Ground-state bootstrap of an anharmonic well in a magnetic field

A spinless particle of unit mass and charge moves in ℝ², with ħ = 1, in a uniform field B = 1 across the plane. H = ½(p − A)² + V, with A = ½B(−y, x) and
  V = 0.5x² + 0.25x⁴ + y² + 0.5y⁴ − x²y + 0.1x²y².
Bound the ground energy E₀ on both sides.

Bounds, including those on V and trial energies, are rounded outwards (lower ones down, upper ones up). Widths and growth factors come from the printed numbers, and keep two significant digits.

Expanded,
  H = 0.5p_x² + 0.5p_y² − 0.5xp_y + 0.5yp_x + 0.25x⁴ + 0.1x²y² + 0.5y⁴ − x²y + 0.625x² + 1.125y².
Means are averaged over the symmetry x → −x with complex conjugation. The equations of motion are
  i[H, x] = p_x + 0.5y
  i[H, y] = p_y − 0.5x
  i[H, p_x] = 0.5p_y − x³ − 0.2xy² + 2xy − 1.25x
  i[H, p_y] = −0.5p_x − 0.2x²y − 2y³ + x² − 2.25y
and stationarity gives
  O = x: ⟨p_x⟩ + 0.5⟨y⟩ = 0
  O = p_y: −0.5⟨p_x⟩ − 0.2⟨x²y⟩ − 2⟨y³⟩ + ⟨x²⟩ − 2.25⟨y⟩ = 0
  O = xy: ⟨xp_y⟩ + ⟨yp_x⟩ − 0.5⟨x²⟩ + 0.5⟨y²⟩ = 0
  O = xp_x: ⟨p_x²⟩ + 0.5⟨xp_y⟩ + 0.5⟨yp_x⟩ − ⟨x⁴⟩ − 0.2⟨x²y²⟩ + 2⟨x²y⟩ − 1.25⟨x²⟩ = 0
  O = yp_y: ⟨p_y²⟩ − 0.5⟨xp_y⟩ − 0.5⟨yp_x⟩ − 0.2⟨x²y²⟩ − 2⟨y⁴⟩ + ⟨x²y⟩ − 2.25⟨y²⟩ = 0
No operator lowers the ground energy, so ⟨O†[H, O]⟩ ≥ 0:
  O = x − iy: −⟨xp_y⟩ + ⟨yp_x⟩ + 0.5⟨x²⟩ + 0.5⟨y²⟩ + 1 ≥ 0
  O = p_x + ip_y: −0.5⟨p_x²⟩ − 0.5⟨p_y²⟩ + ⟨x³p_y⟩ − 0.2⟨x²yp_x⟩ + 0.2⟨xy²p_y⟩ − 2⟨y³p_x⟩ + ⟨x²p_x⟩ − 2⟨xyp_y⟩ + 1.25⟨xp_y⟩ − 2.25⟨yp_x⟩ + 1.6⟨x²⟩ + 3.1⟨y²⟩ − ⟨y⟩ + 1.75 ≥ 0
  O = p_x − ip_y: 0.5⟨p_x²⟩ + 0.5⟨p_y²⟩ − ⟨x³p_y⟩ + 0.2⟨x²yp_x⟩ − 0.2⟨xy²p_y⟩ + 2⟨y³p_x⟩ − ⟨x²p_x⟩ + 2⟨xyp_y⟩ − 1.25⟨xp_y⟩ + 2.25⟨yp_x⟩ + 1.6⟨x²⟩ + 3.1⟨y²⟩ − ⟨y⟩ + 1.75 ≥ 0
  O = p_x − ix: −⟨p_x²⟩ + 0.5⟨xp_y⟩ − 0.5⟨yp_x⟩ − ⟨x⁴⟩ − 0.2⟨x²y²⟩ + 2⟨x²y⟩ + 0.25⟨x²⟩ + 0.1⟨y²⟩ − ⟨y⟩ + 1.125 ≥ 0
  O = p_y − iy: −⟨p_y²⟩ + 0.5⟨xp_y⟩ − 0.5⟨yp_x⟩ − 0.2⟨x²y²⟩ − 2⟨y⁴⟩ + ⟨x²y⟩ + 0.1⟨x²⟩ + 0.75⟨y²⟩ + 1.625 ≥ 0
Products of x and p are Weyl-ordered.

The lowest Landau level and V ≥ −0.001, which a sum of squares proves, give E₀ ≥ 0.499. With mixed moments, H equals 1.38 + v†Gv, where the positive pivots of G's Gaussian elimination show that it is a sum of squares:
  v = (ip_y, p_x, y², x², y, ix, 1), G = [0.5, 0.17, 0.063, −0.278, 0.847, −0.25, 0.0143; 0.17, 0.5, 0, 0, 0.25, −0.612, 0; 0.063, 0, 0.5, 0.05, 0, −0.006, −0.17; −0.278, 0, 0.05, 0.25, −0.5, 0.027, −0.0649; 0.847, 0.25, 0, −0.5, 1.465, −0.379, 0.063; −0.25, −0.612, −0.006, 0.027, −0.379, 0.7548, −0.0014; 0.0143, 0, −0.17, −0.0649, 0.063, −0.0014, 0.079], pivots ≈ 0.50, 0.44, 0.49, 0.059, 0.0029, 0.0015, 0.0080
So E₀ ≥ 1.38.

By themselves, squares O†O with O above weight 2 add nothing, since their leading terms can't cancel. They count in the rows that impose both ⟨O†O⟩ ≥ 0 and ⟨O†[H, O]⟩ ≥ 0. The weights are 1 for x and y and 2 for each momentum. The table has the least and greatest ⟨H⟩ that the constraints allow, for all O up to a weight, from exactly checked semidefinite duals. The width between them is relative to E₀ − min V ≈ 1.51.

constraints | free moments | lower | upper | width | seconds
squares only | 16 | 1.38 | none | — | 0.02
both, weight 2 | 13 | 1.38 | 1.86 | 0.32 | 0.04
both, weight 3 | 27 | 1.5129 | 1.5238 | 0.0072 | 0.08
both, weight 4 | 43 | 1.5140708 | 1.514131 | 4.0×10⁻⁵ | 0.4
both, weight 5 | 70 | 1.51407471 | 1.51407477 | 4.0×10⁻⁸ | 2

A trial state with 46 oscillator states a mode gives E₀ ≤ 1.51407473. With constraints left out at weight 3, each bound's distance from the opposite end of the best interval, [1.51407471, 1.51407473], grows by the factor in brackets:

restriction | lower | upper
momenta appear in no product | 1.5078 (×5.3) | 1.77 (×26)
no O above weight 2 mixes variables | 1.5064 (×6.5) | 1.545 (×3.2)
⟨O†[H, O]⟩ ≥ 0 only to weight 2, stationarity kept | 1.38 (×110) | 1.86 (×36)
⟨O†O⟩ only to weight 2 | 1.38 (×110) | 1.81 (×30)

With ⟨H⟩ at most the trial state's energy, the constraints bound other means, beside uncertified values.

mean of | certified at weight 3 | an optimum with squares only
L = xp_y − yp_x | [0.0189, 0.0225] | 0.019
x² + y² | [0.6329, 0.6388] | 0.72
y | [0.1007, 0.1044] | 0.11
x² − y² | [0.0952, 0.1010] | 0.12
(x² + y²)² | [0.791, 0.815] | 0.53

The trial states (x + iy)ᵐ exp(−(x² + y²)/4v) have energies
  m = 0: 0.25/v + 1.75v + 2.35v² ≤ 1.568 at v = 0.28
  m = 1: 0.5/v − 0.5 + 3.5v + 7.05v² ≤ 2.810 at v = 0.26
At B = 0, weight 3 and a trial state put the ground energy in [1.4366, 1.4383], so the diamagnetic shift is in [0.07577, 0.07748]. In other fields, at weight 3:

B | E₀ | ⟨xp_y − yp_x⟩
0.5 | [1.456, 1.469] | [0.0074, 0.0153]
1.5 | [1.6039, 1.6130] | [0.0262, 0.0357]
2 | [1.7249, 1.7322] | [0.033, 0.044]